Two-sided bounds on the three lowest P° levels of charges −1/2, −1, +4 with masses 10, 1, ∞

Particles 1, 2 and 3 have charges −1/2, −1, +4 and masses 10, 1, ∞, and move in continuous space. With ħ = 1,
H = p₁²/20 + p₂²/2 − 2/r₁ − 4/r₂ + 0.5/r₁₂,
where r₁ and r₂ are measured from particle 3.
The P° sector has L = 1 and odd parity. Its continuum starts at E∞ = −20, the 1s energy of the pair (1, 3). Enclose its lowest levels E₁ ≤ E₂ ≤ E₃, relative to the binding energies Bₖ = E∞ − Eₖ.

Bounds and the final ranges are rounded outwards (lower ends down, upper ends up). Gaps, shortfalls and percentages in the text come from the printed numbers, unless stated otherwise.

Dropping the repulsion. Removing the positive term 0.5/r₁₂ lowers every level and leaves the hydrogenic energies −20/n₁² − 8/n₂², of which those with both particles above 1s lie in the continuum. So E₁ ≥ −22.000 (1s2p), E₂ ≥ −20.889 (1s3p), E₃ ≥ −20.500 (1s4p) and E₄ ≥ −20.320 (1s5p). Particle 1's orbital is named first. The radial functions begin 1s ∝ exp(−20r₁), 2p ∝ r₂ exp(−2r₂), 3p ∝ r₂(1 − (2/3)r₂) exp(−(4/3)r₂), 4p ∝ r₂(1 − r₂ + 0.2r₂²) exp(−r₂) and 5p ∝ r₂(1 − 1.2r₂ + 0.384r₂² − 0.0341r₂³) exp(−0.8r₂).

Bazley's projection. Part of the repulsion can be put back: summed over the lowest j of these states, Cauchy–Schwarz gives 1/r₁₂ ≥ Σ |m⟩(D⁻¹)ₘₙ⟨n| with Dₘₙ = ⟨m|r₁₂|n⟩. For 1s2p, 1s3p, 1s4p and 1s5p,
D ≈ [1.25, −0.442, −0.185, −0.111; −0.442, 3.13, −0.940, −0.385; −0.185, −0.940, 5.75, −1.59; −0.111, −0.385, −1.59, 9.13],
0.5D⁻¹ ≈ [0.431, 0.0712, 0.0292, 0.0133; 0.0712, 0.183, 0.0362, 0.0149; 0.0292, 0.0362, 0.0991, 0.0191; 0.0133, 0.0149, 0.0191, 0.0589],
whose diagonal keeps 86%, 82%, 79% and 74% of their mean repulsions 0.500, 0.222, 0.125 and 0.0800. Adding such a matrix, unrounded, to the j energies and diagonalizing gives the bounds below, for some of the j tried. States left out keep their energies, and are named in brackets where they set a bound.
j | up to | E₁ ≥ | E₂ ≥ | E₃ ≥ | E₄ ≥
1 | 1s2p | −21.601 | −20.889 (1s3p) | −20.500 (1s4p) | −20.320 (1s5p)
2 | 1s3p | −21.584 | −20.717 | −20.500 (1s4p) | −20.320 (1s5p)
3 | 1s4p | −21.579 | −20.709 | −20.404 | −20.320 (1s5p)
4 | 1s5p | −21.577 | −20.706 | −20.399 | −20.258
5 | 1s6p | −21.576 | −20.705 | −20.398 | −20.255
14 | 1s15p | −21.574 | −20.703 | −20.395 | −20.253

Temple and Lehmann. Take the bound on E₄ as ρ = −20.253. No level lies between E₃ and ρ, so (H − E₃)(H + 20.253) ≥ 0. Any ψ with ⟨H⟩ < −20.253 and variance σ² then gives E₃ ≥ ⟨H⟩ − σ²/(−20.253 − ⟨H⟩). Temple's bound uses the third Rayleigh–Ritz function, and Lehmann's the function that maximizes the right-hand side, among
ψ = [w₂P(Ω) + w₁P(Ω − 2)] exp(−20r₁ − 0.88r₂) + [w₂P(Ω − 1) + w₁P(Ω − 2)] exp(−20r₁ − 4.4r₂) + [w₂P(Ω − 2) + w₁P(Ω − 3)] exp(−20r₁ − 22r₂),
where wⱼ = xⱼ + iyⱼ, and each P(n) is any polynomial of degree n in r₁, r₂, r₁₂ (absent for n < 0). For φ = w₂ exp(−20r₁ − 0.88r₂), with θᵢ the angle at particle i,
Hφ/φ ≈ −20.3872 − 2.24/r₂ + 0.5/r₁₂,
[H, r₁₂]φ/φ ≈ −2.1/r₁₂ + 2 cos θ₁ + 0.88 cos θ₂ + w₁/(w₂r₁₂),
so a factor 1 + (5/11)r₁₂ cancels φ's pole at r₁₂ = 0. The table gives the Ritz upper bound, that function's variance, the two lower bounds, and the gap from Lehmann to Ritz.
Ω | terms | Ritz | σ² | Temple | Lehmann | gap/B₃ | seconds
1 | 5 | −16.92 | 49.2 | – | – | – | 0.01
2 | 17 | −20.3828 | 2.79e-4 | −20.3850 | −20.3840 | 0.0031 | 0.03
3 | 43 | −20.382836 | 1.43e-5 | −20.38295 | −20.382904 | 1.8e-4 | 0.07
4 | 89 | −20.3828364 | 2.06e-6 | −20.382853 | −20.3828460 | 2.5e-5 | 0.2
5 | 161 | −20.3828364 | 4.20e-7 | −20.3828397 | −20.3828380 | 4.2e-6 | 0.9
6 | 265 | −20.382836428 | 7.85e-8 | −20.38283704 | −20.38283670 | 7.1e-7 | 3
Up to Ω = 1 the Ritz value exceeds −20.253, so no lower bound is given. Interval arithmetic certifies −20.38283670 ≤ E₃ ≤ −20.382836428, and the upper bound gives the scale B₃ ≈ 0.3828.

A certificate of 10 terms:
ψ = (1 − 0.8764r₂ + 0.1536r₂²) w₂ exp(−20r₁ − 0.88r₂) + (−0.1724r₂ + 0.1688r₁₂ − 0.784r₁r₂ + 0.7807r₁r₁₂) w₂ exp(−20r₁ − 4.4r₂) + (−0.0569 − 0.4078r₁ + 0.09815r₁₂) w₁ exp(−20r₁ − 4.4r₂)
has ⟨H⟩ ≈ −20.382812 and σ² ≈ 4.31e-5. Subtracting 4.31e-5/0.129812 gives E₃ ≥ −20.38315, which is 8.2e-4 B₃ short of the upper bound. Refitting without each term in turn, with unrounded coefficients, multiplies the shortfall by 770, 860, 960, 2.1, 2.6, 1.5, 1.5, 2.3, 1.7, 1.9.

Where the slack in E₃ is. By quadrature, each range of the larger distance holds these shares of the Ritz function's probability and variance:
max(r₁, r₂) | probability at Ω = 4 | σ² at Ω = 2 | σ² at Ω = 4
below 0.03 | < 0.1% | 1.4% | 0.5%
0.03 to 0.4 | 0.2% | 72.6% | 83.4%
0.4 to 7 | 53.8% | 25.6% | 15.9%
7 to 20 | 46.0% | 0.4% | 0.2%
above 20 | < 0.1% | < 0.1% | < 0.1%

Level 2. The lower bound on E₃, rounded down, now serves as ρ = −20.383, with
ψ = [w₂P(Ω) + w₁P(Ω − 2)] exp(−20r₁ − 1.5r₂) + [w₂P(Ω − 1) + w₁P(Ω − 2)] exp(−20r₁ − 3.9r₂) + [w₂P(Ω − 2) + w₁P(Ω − 3)] exp(−20r₁ − 10r₂). Its first term has Hφ/φ ≈ −21.125 − 1/r₂ + 0.5/r₁₂.
Ω | terms | Ritz | σ² | Temple | Lehmann | gap/B₂ | seconds
1 | 5 | −20.608 | 0.267 | −21.8 | −21.03 | 0.62 | 0.01
2 | 17 | −20.6780 | 0.0280 | −20.773 | −20.6840 | 0.0088 | 0.06
3 | 43 | −20.68055 | 0.00110 | −20.6843 | −20.68069 | 2.1e-4 | 0.1
4 | 89 | −20.6806093 | 2.38e-5 | −20.680690 | −20.6806169 | 1.1e-5 | 0.4
5 | 161 | −20.68061008 | 6.89e-7 | −20.6806124 | −20.68061096 | 1.3e-6 | 1
6 | 265 | −20.68061009 | 8.47e-8 | −20.68061038 | −20.68061026 | 2.5e-7 | 5
At Ω = 2, by the unrounded values, Lehmann gives up about 0.0030 in ⟨H⟩ to cut σ² from 0.0280 to 0.00261. So −20.68061026 ≤ E₂ ≤ −20.68061009, and the upper bound gives the scale B₂ ≈ 0.6806.

A certificate of 9 terms:
ψ = (1 − 0.42r₂ − 0.055r₂³) w₂ exp(−20r₁ − 1.5r₂) + (−0.14 − 0.31r₂ + 0.17r₁₂) w₂ exp(−20r₁ − 3.9r₂) + (−0.045 − 0.37r₁ + 0.094r₁₂) w₁ exp(−20r₁ − 3.9r₂)
has ⟨H⟩ ≈ −20.679713 and σ² ≈ 4.36e-4. Subtracting 4.36e-4/0.296713 gives E₂ ≥ −20.68119, which is 8.5e-4 B₂ short of the upper bound. Refitted without each term in turn, the shortfall grows by factors of 78, 29, 200, 3.8, 3.1, 5.8, 1.8, 1.7, 1.9.

Lehmann's bound on E₂ at Ω = 4, with other proved values of ρ, each rounded down, and its shortfall from the upper bound −20.68061009:
level that ρ bounds, and how | ρ | E₂ ≥ | shortfall/B₂
E₃, no repulsion | −20.5 | −20.6806244 | 2.1e-5
E₃, Bazley, j = 14 | −20.395 | −20.6806179 | 1.1e-5
E₃, as above | −20.383 | −20.6806169 | 1.0e-5
Lehmann's method can also skip a level. Bazley gives E₄ ≥ −20.253, and if (H − E)(H + 20.253) is negative on a two-dimensional space, then two levels lie in between, so E₂ > E. At Ω = 4 that gives E₂ ≥ −20.6806154, and cuts the shortfall from 1.0e-5 to 7.8e-6 B₂.

Level 1. The lower bound on E₂, rounded down, now serves as ρ = −20.681, with
ψ = [w₂P(Ω) + w₁P(Ω − 2)] exp(−20r₁ − 3r₂) + [w₂P(Ω − 1) + w₁P(Ω − 2)] exp(−20r₁ − 4.6r₂) + [w₂P(Ω − 2) + w₁P(Ω − 3)] exp(−20r₁ − 6.9r₂). Its first term has Hφ/φ ≈ −24.5 + 2/r₂ + 0.5/r₁₂.
Ω | terms | Ritz | σ² | Temple | Lehmann | gap/B₁ | seconds
0 | 1 | −20.75 | 4.68 | −89 | −89 | 45 | 0.01
1 | 5 | −21.47 | 0.572 | −22.20 | −21.62 | 0.098 | 0.01
2 | 17 | −21.5296 | 0.0429 | −21.581 | −21.5331 | 0.0023 | 0.05
3 | 43 | −21.531381 | 0.00131 | −21.5330 | −21.531455 | 4.8e-5 | 0.2
4 | 89 | −21.5314135 | 2.74e-5 | −21.531446 | −21.5314176 | 2.7e-6 | 0.5
5 | 161 | −21.53141402 | 1.06e-6 | −21.5314153 | −21.53141453 | 3.3e-7 | 2
6 | 265 | −21.531414031 | 1.70e-7 | −21.53141424 | −21.53141415 | 7.8e-8 | 5
At Ω = 2, by the unrounded values, Lehmann gives up about 0.0047 in ⟨H⟩ to cut σ² from 0.0429 to 0.00677. So −21.53141415 ≤ E₁ ≤ −21.531414031, and the upper bound gives the scale B₁ ≈ 1.531.

A certificate of 8 terms:
ψ = (1 − 2.63r₂ + 1.13r₂² + 0.249r₁r₂ − 0.249r₁r₁₂ − 0.589r₂³) w₂ exp(−20r₁ − 3r₂) + (−1.39) w₂ exp(−20r₁ − 4.6r₂) + (−0.12r₁₂) w₂ exp(−20r₁ − 6.9r₂)
has ⟨H⟩ ≈ −21.52729 and σ² ≈ 0.00509. Subtracting 0.00509/0.84629 gives E₁ ≥ −21.5334, which is 0.0013 B₁ short of the upper bound. Refitted without each term in turn, the shortfall grows by factors of 1.8, 3.6, 2.1, 1.3, 1.3, 5.6, 2.6, 1.7.

What mattered for E₁. With the space at Ω = 4 restricted in one way at a time, the unrounded bounds lie this far from the unrounded Ritz value at Ω = 6, in units of B₁:
restriction | terms | Ritz above | Lehmann below
full space | 89 | 2.9e-7 | 2.3e-6
without exp(−20r₁ − 4.6r₂) | 59 | 4.4e-5 | 2.7e-5
without exp(−20r₁ − 6.9r₂) | 75 | 2.9e-6 | 3.8e-6
no r₁₂ in P | 46 | 3.1e-5 | 0.0020
even powers of r₁₂ in P | 59 | 2.2e-6 | 6.9e-4
P linear in r₁₂ | 72 | 4.7e-7 | 4.5e-5
P quadratic in r₁₂ | 84 | 3.0e-7 | 3.4e-6
only the factor w₂ | 65 | 2.1e-5 | 4.7e-4
exact cusps for each factor and exponential | 52 | 7.0e-6 | 1.1e-4

Bazley's slack. At j = 14, with an eigenvector of about 0.996 1s2p − 0.085 1s3p − 0.026 1s4p − 0.013 1s5p + …, the bound E₁ ≥ −21.574 falls short of the best upper bound by 0.028 B₁. By the unrounded bounds, adding the single state 2s2p recovers 0.0045% of the shortfall, 2p2s 0.17%, 2p3s 0.0038% and 2p3d 0.090%. Adding 2s3p or 3s2p recovers under 0.001%. These gains needn't add, and these states together recover 0.29%.

What follows. Far out, particle 2 feels −3.5/r, so B = 6.125/ν² defines an effective quantum number ν. The last 3 columns show how far each lower bound falls short of the best upper one, divided by that level's scale.
k | Bₖ | ν | no repulsion | Bazley | Lehmann
1 | 1.531414031 to 1.531414150 | 1.99989 to 1.99990 | 0.31 | 0.028 | 7.8e-8
2 | 0.68061009 to 0.68061026 | 2.99987 to 2.99988 | 0.31 | 0.033 | 2.5e-7
3 | 0.382836428 to 0.382836700 | 3.99987 to 3.99988 | 0.31 | 0.032 | 7.1e-7